Cutting a C₁₂H₁₂ hydrocarbon with one pentagon into fragments: lower bounds in the extended Hubbard model

The molecule is C₁₂H₁₂, with the SMILES C=CC=CC=C1C(=C)C=CC1=C. Its 12 carbons, numbered in that order, have one π orbital each, and the 12 bonds are 1–2–…–8, 9–10–11–12, 6–11 and 7–9. The Hamiltonian is H = −t Σ hᵢⱼ + U Σ nᵢ↑nᵢ↓ + V Σ (nᵢ − 1)(nⱼ − 1), where hᵢⱼ = Σσ (c†ᵢσ cⱼσ + h.c.) hops along a bond. Here t = 1, U = 4 and V = 1.5 on the bonds, so energies are in units of t.

We bound E₀, the lowest energy of this finite lattice model with 12 π electrons, using interacting pieces of at most six atoms.

Bounds are rounded outwards (lower ones down, upper ones up, after a tiny safety margin that can shift even round values). Gaps and percentages come from the printed numbers.

From above, the best determinant found, which breaks spin symmetry with |n↑ − n↓| up to 0.78, gives −7.347 and a Lanczos vector of spin 0 over 853,776 determinants gives E₀ ≤ −8.729, with a hopping energy of −13.0. For a lower bound, put xᵢ = nᵢ − 1 and qᵢ = xᵢ²/2. Since Σxᵢ = 0, the on-site terms equal 4Σqᵢ, and any multiple μΣxᵢ can be subtracted. If H is cut into pieces, E₀ is at least the sum of their lowest eigenvalues, each taken over all electron numbers N and spins S (Anderson's bound).

Start with the bonds. Each term is shared equally among those of the 12 pieces that contain it. Here μ = 0. Like pieces share a row.

piece | how many | N, S | energy ≥
−h₁₂ + 4q₁ + 2q₂ + (3/2)x₁x₂ | 1 | 2, 0 | −1.3861
−h₂₃ + 2(q₂ + q₃) + (3/2)x₂x₃ | 4 | 2, 0 | −1.7656
−h₅₆ + 2q₅ + (4/3)q₆ + (3/2)x₅x₆ | 3 | 2, 0 | −1.9185
−h₆₇ + (4/3)(q₆ + q₇) + (3/2)x₆x₇ | 2 | 2, 0 | −2.0851
−h₇₈ + (4/3)q₇ + 4q₈ + (3/2)x₇x₈ | 2 | 2, 0 | −1.5001

So E₀ ≥ −1.3861 − 4×1.7656 − 3×1.9185 − 2×2.0851 − 2×1.5001 = −21.3744. The pieces' ground states disagree: ⟨q₇⟩ is 0.180 in {7, 8} but 0.260 in {6, 7} (the symmetry-averaged trial state has 0.166). Moving a little of a term to the piece where it contributes the higher energy raises the sum.

The next table tunes the shares, then adds a free-electron piece that spans the whole graph (its minimum is −Σ|one-electron levels|), and then lets overlapping pieces trade terms Sᵢ·Sⱼ, xᵢxⱼ and longer hops that cancel in the sum. Each entry has its own tuned μ. A piece that lies inside a larger one is dropped. A linking piece is a bond that those rings miss, with its neighbours if that makes at most six.

pieces | how many | atoms in each | equal | tuned | free piece | trades | gap/hopping energy | seconds
bonds | 12 | 2 | −21.38 | −21.19 | −13.81 | −13.81 | 39% | 2.5
stars (an atom and its neighbours) | 9 | 3–4 | −11.87 | −10.09 | −10.09 | −10.04 | 10% | 2.8
connected triples | 15 | 3 | −13.30 | −11.67 | −11.03 | −10.92 | 17% | 3.7
pentagons with linking pieces | 7 | 4–5 | −11.90 | −9.73 | −9.73 | −9.40 | 5.2% | 7.8
connected sets of four | 21 | 4 | −13.42 | −9.91 | −9.91 | −9.52 | 6.1% | 14
bonds with all their neighbours | 9 | 4–6 | −11.90 | −9.69 | −9.69 | −9.25 | 4.0% | 17

For the bonds with all their neighbours, the three steps remove 70%, 0% and 14% of the equal shares' gap.

Here is a whole certificate on the bonds with all their neighbours, with the shares from the column “tuned” rounded. Here μ = 0. Copies are images under the symmetry (7↔11, 8↔12, 9↔10). A piece's slack is its mean in the symmetry-averaged trial state less its bound.

piece | copies | N, S | energy ≥ | slack
−(h₁₂ + h₂₃) − 0.28h₃₄ + 4(q₁ + q₂) + 2.9q₃ − 0.38q₄ + 1.5(x₁x₂ + x₂x₃) + 0.58x₃x₄ | 1 | 3, 1/2 or 5, 1/2 | −1.969 | 0.102
0.01(q₃ + q₄) | 1 | 2, 0 or 2, 1 | −0.001 | 0.004
−0.72h₃₄ − 0.85h₄₅ − 0.17h₅₆ + 1.09q₃ + 4.09q₄ + 2.35q₅ − 0.26q₆ + 0.92x₃x₄ + 1.16x₄x₅ + 0.39x₅x₆ | 1 | 3, 1/2 or 5, 1/2 | −1.499 | 0.241
−0.15h₄₅ − 0.47h₅₆ − 0.19(h₆₇ + h₆,₁₁) + 0.28q₄ + 1.41q₅ + 1.72q₆ + 0.09(q₇ + q₁₁) + 0.34x₄x₅ + 0.51x₅x₆ + 0.31(x₆x₇ + x₆x₁₁) | 1 | 4, 0 or 6, 0 | −0.774 | 0.143
−0.18h₅₆ − 0.27h₆₇ − 0.13(h₆,₁₁ + h₇₉) − 0.22h₇₈ + 0.12q₅ + 1.36q₆ + 0.83q₇ + 0.93q₈ − 0.03q₉ + 0.07q₁₁ + 0.3x₅x₆ + 0.39x₆x₇ + 0.24x₆x₁₁ + 0.33x₇x₈ + 0.13x₇x₉ | 2 | 5, 1/2 or 7, 1/2 | −0.691 | 0.081
−0.41h₆₇ − 0.78h₇₈ − 0.87h₇₉ − 0.5h₉,₁₀ − 0.09q₆ + 3.01q₇ + 3.07q₈ + 3.5q₉ + 0.52q₁₀ + 0.56x₆x₇ + 1.17x₇x₈ + 1.37x₇x₉ + 0.75x₉x₁₀ | 2 | 5, 1/2 | −2.039 | 0.159
0.01(q₉ + q₁₀) | 1 | 2, 0 or 2, 1 | −0.001 | 0.004

So E₀ ≥ −1.969 − 0.001 − 1.499 − 0.774 − 2×0.691 − 2×2.039 − 0.001 = −9.704. The slacks of all copies add up to 0.974, which is this certificate's gap up to rounding, and 33% of that lies in the piece on {6, 7, 8, 9, 10} and its image. The best entry in the table of all the cuts gives −9.25 ≤ E₀ ≤ −8.729.